Testing 15 moments of four fermion modes

The c are fermion operators, and n = c†c. Does any state have these means?
  (a) ⟨n₁⟩ = 0.5, ⟨n₂⟩ = 0.1, ⟨n₃⟩ = 0.4, ⟨n₄⟩ = 0.9, ⟨n₁n₂⟩ = 0, ⟨n₁n₃⟩ = 0.1, ⟨n₂n₃⟩ = 0.1, ⟨n₂n₄⟩ = 0, ⟨n₃n₄⟩ = 0.2, ⟨c†₁c₃⟩ = −0.4, ⟨c†₂c₄⟩ = 0, ⟨n₂c†₁c₃⟩ = −0.4, ⟨n₃c†₂c₄⟩ = 0.4, ⟨n₄c†₁c₂⟩ = −0.2, ⟨n₄c†₂c₃⟩ = −0.2
  (b) ⟨n₁⟩ = 0.45, ⟨n₂⟩ = 0.65, ⟨n₃⟩ = 0.6, ⟨n₄⟩ = 0.5, ⟨n₁n₂⟩ = 0.15, ⟨n₁n₃⟩ = 0.15, ⟨n₂n₃⟩ = 0.2, ⟨n₂n₄⟩ = 0.3, ⟨n₃n₄⟩ = 0.35, ⟨c†₁c₃⟩ = 0.05, ⟨c†₂c₄⟩ = −0.05, ⟨n₂c†₁c₃⟩ = −0.4, ⟨n₃c†₂c₄⟩ = −0.2, ⟨n₄c†₁c₂⟩ = −0.1, ⟨n₄c†₂c₃⟩ = −0.3
  (c) ⟨n₁⟩ = 0.5, ⟨n₂⟩ = 0.6, ⟨n₃⟩ = 0.4, ⟨n₄⟩ = 0.7, ⟨n₁n₂⟩ = 0.1, ⟨n₁n₃⟩ = 0.1, ⟨n₂n₃⟩ = 0.4, ⟨n₂n₄⟩ = 0.1, ⟨n₃n₄⟩ = 0.1, ⟨c†₁c₃⟩ = 0.5, ⟨c†₂c₄⟩ = 0, ⟨n₂c†₁c₃⟩ = 0, ⟨n₃c†₂c₄⟩ = −0.1, ⟨n₄c†₁c₂⟩ = −0.2, ⟨n₄c†₂c₃⟩ = 0.2
  (d) ⟨n₁⟩ = 0.3, ⟨n₂⟩ = 0.5, ⟨n₃⟩ = 0.2, ⟨n₄⟩ = 0.8, ⟨n₁n₂⟩ = 0, ⟨n₁n₃⟩ = 0.1, ⟨n₂n₃⟩ = 0.1, ⟨n₂n₄⟩ = 0.4, ⟨n₃n₄⟩ = 0.1, ⟨c†₁c₃⟩ = 0, ⟨c†₂c₄⟩ = 0.2, ⟨n₂c†₁c₃⟩ = 0, ⟨n₃c†₂c₄⟩ = 0, ⟨n₄c†₁c₂⟩ = 0.4, ⟨n₄c†₂c₃⟩ = −0.1

(a) For A = x₁·c†₁c₃c₂ + x₂·c†₂c₄c₃ + x₃·n₃c₂ + x₄·n₄c₃ with real x, every state has ⟨A†A + AA†⟩ = xᵀMx ≥ 0 (the T2 condition). Here Mᵢⱼ is the real part of ⟨Oᵢ†Oⱼ + OⱼOᵢ†⟩, for the operators O in A. The given means are real, so the adjoint of each operator has the same mean:
  M₁₁ = ⟨n₁⟩ − ⟨n₁n₂⟩ − ⟨n₁n₃⟩ + ⟨n₂n₃⟩; M₁₂ = 0; M₁₃ = ⟨c†₁c₃⟩ − ⟨n₂c†₁c₃⟩; M₁₄ = −⟨n₄c†₁c₂⟩
  M₂₂ = ⟨n₂⟩ − ⟨n₂n₃⟩ − ⟨n₂n₄⟩ + ⟨n₃n₄⟩; M₂₃ = 0; M₂₄ = ⟨c†₂c₄⟩ − ⟨n₃c†₂c₄⟩
  M₃₃ = ⟨n₃⟩; M₃₄ = −⟨n₄c†₂c₃⟩
  M₄₄ = ⟨n₄⟩
With the given numbers, M = [[0.5, 0, 0, 0.2], [0, 0.2, 0, −0.4], [0, 0, 0.4, 0.2], [0.2, −0.4, 0.2, 0.9]]. No principal 2 × 2 minor is negative. Completing squares,
  10xᵀMx = 2(x₂ − 2x₄)² + (2x₃ + x₄)² + (1/5)(5x₁ + 2x₄)² − (4/5)x₄².

The squared forms are independent, so a negative coefficient makes xᵀMx negative for some x, and no state has these means. For example, A = n₃c₂ − 2n₄c₃ + c†₁c₃c₂ − 3c†₂c₄c₃ demands ⟨n₁⟩ + 9⟨n₂⟩ + ⟨n₃⟩ + 4⟨n₄⟩ + 2⟨c†₁c₃⟩ + 12⟨c†₂c₄⟩ − ⟨n₁n₂⟩ − ⟨n₁n₃⟩ − 8⟨n₂n₃⟩ − 9⟨n₂n₄⟩ + 9⟨n₃n₄⟩ − 2⟨n₂c†₁c₃⟩ − 12⟨n₃c†₂c₄⟩ + 4⟨n₄c†₁c₂⟩ + 4⟨n₄c†₂c₃⟩ ≥ 0, but 0.5 + 9·0.1 + 0.4 + 4·0.9 + 2·(−0.4) − 0.1 − 8·0.1 + 9·0.2 − 2·(−0.4) − 12·0.4 + 4·(−0.2) + 4·(−0.2) = −0.1.

(b) With the given numbers, M = [[0.35, 0, 0.45, 0.1], [0, 0.5, 0, 0.15], [0.45, 0, 0.6, 0.3], [0.1, 0.15, 0.3, 0.5]]. Completing squares,
  20xᵀMx = (1/10)(10x₂ + 3x₄)² + (3/4)(3x₁ + 4x₃ + 2x₄)² + (1/4)(x₁ − 10x₄)² − (189/10)x₄².

No state has these means: A = −2n₃c₂ + n₄c₃ + 2c†₁c₃c₂ demands 4⟨n₁⟩ + 4⟨n₃⟩ + ⟨n₄⟩ − 8⟨c†₁c₃⟩ − 4⟨n₁n₂⟩ − 4⟨n₁n₃⟩ + 4⟨n₂n₃⟩ + 8⟨n₂c†₁c₃⟩ − 4⟨n₄c†₁c₂⟩ + 4⟨n₄c†₂c₃⟩ ≥ 0, but 4·0.45 + 4·0.6 + 0.5 − 8·0.05 − 4·0.15 − 4·0.15 + 4·0.2 + 8·(−0.4) − 4·(−0.1) + 4·(−0.3) = −0.1.

(c) With the given numbers, M = [[0.7, 0, 0.5, 0.2], [0, 0.2, 0, 0.1], [0.5, 0, 0.4, −0.2], [0.2, 0.1, −0.2, 0.7]]. Completing squares,
  10xᵀMx = (1/2)(2x₂ + x₄)² + (1/4)(5x₁ + 4x₃ − 2x₄)² + (3/4)(x₁ + 6x₄)² − (43/2)x₄².

No state has these means: A = −2n₃c₂ − n₄c₃ + c†₁c₃c₂ demands ⟨n₁⟩ + 4⟨n₃⟩ + ⟨n₄⟩ − 4⟨c†₁c₃⟩ − ⟨n₁n₂⟩ − ⟨n₁n₃⟩ + ⟨n₂n₃⟩ + 4⟨n₂c†₁c₃⟩ + 2⟨n₄c†₁c₂⟩ − 4⟨n₄c†₂c₃⟩ ≥ 0, but 0.5 + 4·0.4 + 0.7 − 4·0.5 − 0.1 − 0.1 + 0.4 + 2·(−0.2) − 4·0.2 = −0.2.

(d) With the given numbers, M = [[0.3, 0, 0, −0.4], [0, 0.1, 0, 0.2], [0, 0, 0.2, 0.1], [−0.4, 0.2, 0.1, 0.8]]. Completing squares,
  10xᵀMx = (x₂ + 2x₄)² + (1/2)(2x₃ + x₄)² + (1/3)(3x₁ − 4x₄)² − (11/6)x₄².

No state has these means: A = n₄c₃ + c†₁c₃c₂ − 2c†₂c₄c₃ demands ⟨n₁⟩ + 4⟨n₂⟩ + ⟨n₄⟩ − 4⟨c†₂c₄⟩ − ⟨n₁n₂⟩ − ⟨n₁n₃⟩ − 3⟨n₂n₃⟩ − 4⟨n₂n₄⟩ + 4⟨n₃n₄⟩ + 4⟨n₃c†₂c₄⟩ − 2⟨n₄c†₁c₂⟩ ≥ 0, but 0.3 + 4·0.5 + 0.8 − 4·0.2 − 0.1 − 3·0.1 − 4·0.4 + 4·0.1 − 2·0.4 = −0.1.